A two-dimensional donor in a disc with a magnetic field and a flux line: local-energy bounds

In effective atomic units, H = ½(−i∇ + A)² − 1/r acts in the 2D continuum region r < 8, with ψ = 0 at r = 8. The vector potential A_φ = 0.05r + 0.25/r describes a uniform field B = 0.1 and a line of 0.25 flux quanta at the centre. States go as e^(imφ). The wave function is regular at r = 0. Bound E, the second level with m = −2, from both sides. Levels are counted within that sector.

Bounds, including intermediate ones, are rounded outwards (lower ones down, upper ones up). Gaps and shortfalls come from the printed numbers.

Here ½(m/r + A_φ)² = (49/32)/r² − 0.0875 + 0.00125r², so the kinetic energy has angular momentum 7/4. The terms −0.0875 + 0.00125r² are at least −0.0875. Removing the wall at r = 8 lowers every level, to the Coulomb level n = 7/4 + 3/2 = 13/4, so E ≥ −1²/(2·3.25²) − 0.0875 ≥ −0.1349. A share 0.44 of the kinetic energy holds −1/r above its level n = 9/4, −(8/81)/0.44. The other 0.56 sees the empty cavity, whose second level exceeds 0.5091, so E ≥ 0.56·0.5091 − (8/81)/0.44 − 0.0875 ≥ −0.02688. The tangent 1/r ≤ (5/4)/r² + 1/5 turns the empty cavity's Bessel order 7/4 into 3/4. That function's second positive zero exceeds 6.652, so E ≥ 6.652²/128 − 1/5 − 0.0875 ≥ 0.05819.

Put r = 8x and write the radial function as r^(7/4) f(x). On 0 < x < 1,
  Hf = [−50x f″ − 225f′ − (800 + 560x − 512x³)f]/(6400x).
The boundary condition is f(1) = 0. Any such f with one simple node and a bounded local energy e = Hf/f is the second eigenfunction of H − e, with eigenvalue 0, so E lies between the extremes of e. The node is put at x = 15/29. For e to stay finite, f needs f′(0) = −(32/9)f(0) (the cusp), f″(1) = −(9/2)f′(1) and f″(15/29) = −(87/10)f′(15/29).

The simplest choice is f = 158000625 − 561780000x + 414924750x² + 467455400x³ − 735119231x⁴ + 256518456x⁵ = (1 − x)(15 − 29x)(10533375 − 6554100x − 11928235x² + 8845464x³). Then e = (2212250625 − 1395931750x + 1249132100x² − 2077289760x³ − 1526814080x⁴ + 1132219392x⁵)/(16853400000 − 10486560000x − 19085176000x² + 14152742400x³), which is least at x = 1 and greatest near x = 0.67, so −0.284 ≤ E ≤ 0.192.

Degree 6 allows:
  f = (1 − x)(15 − 29x)(27675 − 17220x − 43963x² + 51720x³ − 15468x⁴) = 415125 − 1476000x + 900810x² + 2210792x³ − 3782627x⁴ + 2180472x⁵ − 448572x⁶,
  f′ = −1476000 + 1801620x + 6632376x² − 15130508x³ + 10902360x⁴ − 2691432x⁵,
  f″ = 1801620 + 13264752x − 45391524x² + 43609440x³ − 13457160x⁴,
  6400x·Hf = 452884500x − 2049610200x² + 3613397300x³ − 3601156920x⁴ + 2113538440x⁵ + 269718784x⁶ − 1685504704x⁷ + 1116401664x⁸ − 229668864x⁹,
  e = (7548075 − 12019150x + 10374170x² − 6351360x³ − 3461744x⁴ + 6620160x⁵ − 1979904x⁶)/(44280000 − 27552000x − 70340800x² + 82752000x³ − 24748800x⁴).
Expand both polynomials in x^j(1 − x)^(6 − j):
j | numerator | denominator | ratio
0 | 7548075 | 44280000 | 0.1705
1 | 33269300 | 238128000 | 0.1397
2 | 63499545 | 456099200 | 0.1392
3 | 65915320 | 411468800 | 0.1602
4 | 32758821 | 190142400 | 0.1723
5 | 7331972 | 45315200 | 0.1618
6 | 730247 | 4390400 | 0.1663
The denominators are positive, so f has no other zero and e is a weighted mean of the ratios. Rows 2 and 4 prove 0.1392 ≤ E ≤ 0.1723. Subdivision sharpens that to 0.1478 ≤ E ≤ 0.1705, with e least near x = 0.32.

The next level in the sector is Δ ≈ 0.445 higher. Polynomials that share a numerical solution's node, near x = 0.5132, are fitted to flatten e about its energy. Checked exactly, they give:
degree | lower | upper | gap/Δ | seconds
7 | 0.147 | 0.165 | 0.040 | 0.01
9 | 0.15613 | 0.15663 | 0.0011 | 0.02
11 | 0.156357 | 0.156370 | 2.9e-5 | 0.02
13 | 0.15636303 | 0.15636323 | 4.5e-7 | 0.03

At E ≈ 0.1564 the eigenfunction's series begins 1 − 3.56x + 2.33x² + 3.78x³ − 4.10x⁴ − 2.09x⁵, and f/415125 begins 1 − 3.56x + 2.17x² + 5.33x³ − 9.11x⁴ + 5.25x⁵. The printed f of degree 6 has ⟨r⟩ ≈ 4.362, against 4.379 for the eigenfunction (both uncertified). Its bounds are 0.051 Δ apart, while its mean energy is only 9.4e-5 Δ below E (from unrounded values). With the node held at 15/29, the fit of degree 13 gives only 0.147 ≤ E ≤ 0.165, a gap of 0.040 Δ. The comparison bounds fall short of the best upper bound by 0.65 Δ (free atom), 0.41 Δ (shared kinetic energy) and 0.22 Δ (inverse-square tangent).

Local-energy bounds on the same level with ∂ψ/∂r = −σψ at r = 8:
σ | lower | upper
0 | −0.00486 | −0.00485
0.1 | 0.01180 | 0.01181
1 | 0.09194 | 0.09195
∞ (ψ = 0) | 0.15636 | 0.15637
The level crosses zero between σ = 0 and 0.1.